A one-dimensional cluster A₂B₂C with contact forces

The real line holds two bosons A of mass 9, two bosons B of mass 1 and one particle C of mass 9. H = Σpᵢ²/2mᵢ + Σgᵢⱼδ(xᵢ − xⱼ) over ten pairs (ħ = 1), where g(AA) = 2, g(AB) = −2, g(AC) = −2, g(BB) = −1 and g(BC) = −2. Is A₂B₂C stable, and where is the bottom E of its spectrum?

Decimal bounds, including those on the margin of stability, are rounded outwards (lower ones down, upper ones up). Percentages come from the printed bounds.

A pair of reduced mass μ has the cusp exp(−κ|x|), with κ = −μg: κ(AA) = −2 × 9/2 = −9, κ(AB) = 2 × 9/10 = 9/5, κ(AC) = 2 × 9/2 = 9, κ(BB) = 1 × 1/2 = 1/2 and κ(BC) = 2 × 9/10 = 9/5. So AB is bound at −½ × 9/5 × 2 = −9/5, AC is bound at −½ × 9 × 2 = −9, B₂ is bound at −½ × 1/2 × 1 = −1/4 and BC is bound at −½ × 9/5 × 2 = −9/5.

Hall–Post: the internal kinetic energy is the sum of the pairs' relative ones with weights (mᵢ + mⱼ)/29, and each weight divides that pair's energy. Dropping the AA repulsion leaves E ≥ −4 × (9/5)/(10/29) − 2 × 9/(18/29) − (1/4)/(2/29) − 2 × (9/5)/(10/29) = −12789/200 = −63.9450.

Barta: E is at least the least Hψ/ψ of any positive ψ. The product ψ of the ten cusps cancels every δ, and decays in each gap at the rate a = Σκ of the pairs spanning it. With vᵢ = −∂ᵢ ln ψ/mᵢ, the 16 orderings up to reflection have
ordering | a | v | Hψ/ψ = −Σ½mv² | probability, rounded to sum to 1
AABBC | 18/5, 126/5, 239/10, 108/5 | −2/5, −12/5, 13/10, 23/10, 12/5 | −1121/20 | 0.0027
AABCB | 18/5, 126/5, 239/10, 59/10 | −2/5, −12/5, 13/10, 2, 59/10 | −6289/100 | 0.0098
AACBB | 18/5, 126/5, 54/5, 59/10 | −2/5, −12/5, 8/5, 49/10, 59/10 | −6757/100 | 0.0218
ABABC | 18/5, 59/10, 239/10, 108/5 | −2/5, −23/10, −2, 23/10, 12/5 | −4993/100 | 0.0115
ABACB | 18/5, 59/10, 239/10, 59/10 | −2/5, −23/10, −2, 2, 59/10 | −5677/100 | 0.0420
ABBAC | 18/5, 59/10, 36/5, 108/5 | −2/5, −23/10, −13/10, −8/5, 12/5 | −833/20 | 0.0381
ABBCA | 18/5, 59/10, 36/5, 18/5 | −2/5, −23/10, −13/10, 2/5, 2/5 | −113/20 | 0.2285
ABCAB | 18/5, 59/10, 59/10, 59/10 | −2/5, −23/10, 0, 0, 59/10 | −2077/100 | 0.1702
ABCBA | 18/5, 59/10, 59/10, 18/5 | −2/5, −23/10, 0, 23/10, 2/5 | −673/100 | 0.1394
ACABB | 18/5, 36/5, 54/5, 59/10 | −2/5, −2/5, −2/5, 49/10, 59/10 | −3157/100 | 0.0762
ACBAB | 18/5, 36/5, 59/10, 59/10 | −2/5, −2/5, 13/10, 0, 59/10 | −1969/100 | 0.1394
BAABC | 59/10, 59/10, 239/10, 108/5 | −59/10, 0, −2, 23/10, 12/5 | −6397/100 | 0.0070
BAACB | 59/10, 59/10, 239/10, 59/10 | −59/10, 0, −2, 2, 59/10 | −7081/100 | 0.0256
BABAC | 59/10, 59/10, 36/5, 108/5 | −59/10, 0, −13/10, −8/5, 12/5 | −5569/100 | 0.0232
BACAB | 59/10, 59/10, 59/10, 59/10 | −59/10, 0, 0, 0, 59/10 | −3481/100 | 0.0519
BBAAC | 59/10, 54/5, 36/5, 108/5 | −59/10, −49/10, 2/5, −8/5, 12/5 | −6757/100 | 0.0127
The least value, in BAACB, proves E ≥ −7081/100 = −70.8100. The probabilities go as 1/Πa, halved for ABCBA and BACAB with no separate mirror image, and averaging with their unrounded values gives E ≤ −23.9181.

The v need not be a gradient. Squaring ∂ᵢ + mᵢvᵢ proves E ≥ −max Σ½mv² whenever the separation speeds of two neighbours, before and after their exchange, add up to at least −2g: −4 for AA, 4 for AB, 4 for AC, 2 for BB and 4 for BC. The optimum rounds to this, with v reversed and negated in mirror images.
ordering | v | Σ½mv²
AABBC | −0.13, −2.13, 0.38, 1.38, 2.08 | 40.9853
AABCB | −0.06, −2.06, 0.48, 1.52, 4.82 | 41.2406
AACBB | 0, −1.95, 0.96, 3.92, 4.92 | 41.04485
ABABC | −1.49, −2.28, −0.79, 1.96, 2.3 | 41.1239
ABACB | −1.38, −2.17, −0.71, 1.72, 5.38 | 40.9777
ABBAC | −1.81, −2.31, −1.31, −0.06, 2.26 | 41.26895
ABBCA | −1.99, −2.41, −1.41, 0.36, 2.04 | 41.02895
ABCAB | −1.7, −2.27, −0.13, 1.44, 5.66 | 41.0065
ABCBA | −2.01, −2.23, 0, 2.23, 2.01 | 41.3338
ACABB | −1.43, −0.43, 0.66, 4.87, 5.87 | 41.0812
ACBAB | −1.83, −0.32, 1.54, 1.33, 5.75 | 41.20795
BAABC | −4.55, 0.24, −1.76, 1.19, 1.88 | 41.1625
BAACB | −4.45, 0.34, −1.66, 1.3, 4.61 | 41.0527
BABAC | −5.47, −0.97, −1.42, −0.37, 2.12 | 41.04355
BACAB | −5.61, −1.04, 0, 1.04, 5.61 | 41.2065
BBAAC | −4.8, −3.8, 0.65, −1.35, 1.65 | 41.09375
In BAACB, for instance, BA has 4.79 − 0.79 = 4 with ABACB, AA has 2 × (−2) = −4, AC has 2.96 + 1.04 = 4 with BACAB and CB has 3.31 + 0.69 = 4 with BAABC. Hence E ≥ −41.3338.

For an upper bound, let the rate in a gap depend freely on the two groups that it separates: a = 10.4 for A–AB₂C, 5.4 for B–A₂BC, 19.9 for C–A₂B₂, 23.5 for A₂–B₂C, 12.2 for AB–ABC, 13.4 for AC–AB₂, 10 for B₂–A₂C and 22.1 for BC–A₂B.
ordering | probability | v | Σ½mv² | contacts Σga
AABBC | 0.0086 | −52/45, −131/90, 1.4, 2.2, 199/90 | 40.94 | 20.8 − 47 − 22.1 − 39.8 = −88.1
AABCB | 0.0316 | −52/45, −131/90, 1.4, 167/90, 5.4 | 46.60 | 20.8 − 47 − 44.2 − 10.8 = −81.2
AACBB | 0.0698 | −52/45, −131/90, 1.5, 4.6, 5.4 | 50.83 | 20.8 − 47 − 20 − 5.4 = −51.6
ABABC | 0.0165 | −52/45, −1.8, −1.1, 2.2, 199/90 | 37.49 | −20.8 − 24.4 − 44.2 − 39.8 = −129.2
ABACB | 0.0609 | −52/45, −1.8, −1.1, 167/90, 5.4 | 43.15 | −20.8 − 24.4 − 44.2 − 10.8 = −100.2
ABBAC | 0.0272 | −52/45, −1.8, −1.2, −13/18, 199/90 | 32.70 | −20.8 − 12.2 − 26.8 − 39.8 = −99.6
ABBCA | 0.0521 | −52/45, −1.8, −1.2, 1/3, 52/45 | 14.86 | −20.8 − 12.2 − 26.8 − 20.8 = −80.6
ABCAB | 0.1102 | −52/45, −1.8, 0, 34/45, 5.4 | 24.78 | −20.8 − 24.4 − 24.4 − 10.8 = −80.4
ABCBA | 0.0286 | −52/45, −1.8, 0, 1.8, 52/45 | 15.26 | −20.8 − 24.4 − 24.4 − 20.8 = −90.4
ACABB | 0.1224 | −52/45, −1/3, 17/45, 4.6, 5.4 | 32.31 | −20.8 − 26.8 − 20 − 5.4 = −73
ACBAB | 0.1004 | −52/45, −1/3, 1.2, 34/45, 5.4 | 24.38 | −20.8 − 26.8 − 24.4 − 10.8 = −82.8
BAABC | 0.0318 | −5.4, −34/45, −1.1, 2.2, 199/90 | 47.01 | −10.8 + 24.4 − 44.2 − 39.8 = −70.4
BAACB | 0.1172 | −5.4, −34/45, −1.1, 167/90, 5.4 | 52.67 | −10.8 + 24.4 − 44.2 − 10.8 = −41.4
BABAC | 0.0525 | −5.4, −34/45, −1.2, −13/18, 199/90 | 42.22 | −10.8 − 24.4 − 26.8 − 39.8 = −101.8
BACAB | 0.1062 | −5.4, −34/45, 0, 34/45, 5.4 | 34.30 | −10.8 − 24.4 − 24.4 − 10.8 = −70.4
BBAAC | 0.0640 | −5.4, −4.6, −17/45, −13/18, 199/90 | 50.15 | −5.4 − 20 + 26.8 − 39.8 = −38.4
The unrounded entries give E ≤ −36.5435, and sums of 3, 8 and 24 such functions, with identical particles told apart and then symmetrized, give −37.3489, −37.7878 and −37.8927 (4.3 s).

Against E ≤ −37.8927, relative gaps are 69% for Hall–Post, 87% for Barta and 8.5% for the unrounded v, whose bound is −41.0962 (0.10 s). Dropping the AA repulsion lowers that to −47.913. Uncertified, the optimum's multipliers (and the trial state) give probability 0.176 (0.126) to BAACB, 0.106 (0.121) to ACABB and 0.096 (0.105) to BACAB, the trial state's three likeliest orderings, while ⟨δ⟩ is 0.65 (3.10) for AA, 3.75 (3.65) for AB, 8.76 (8.64) for AC, 2.58 (2.56) for BB and 3.97 (3.93) for BC.

The same bound on the fragments gives thresholds of at least −27.2154 for B + A₂BC, at least −23.8431 for A + AB₂C, at least −17.2492 for AB + ABC, at least −16.2501 for B₂ + A₂C, at least −13.6999 for AC + AB₂, at least −11.3476 for C + A₂B₂, at least −6.6090 for BC + A₂B and at least −4.6999 for A₂ + B₂C. So A₂B₂C is stable, by at least 10.6773, or about 28% of |E|.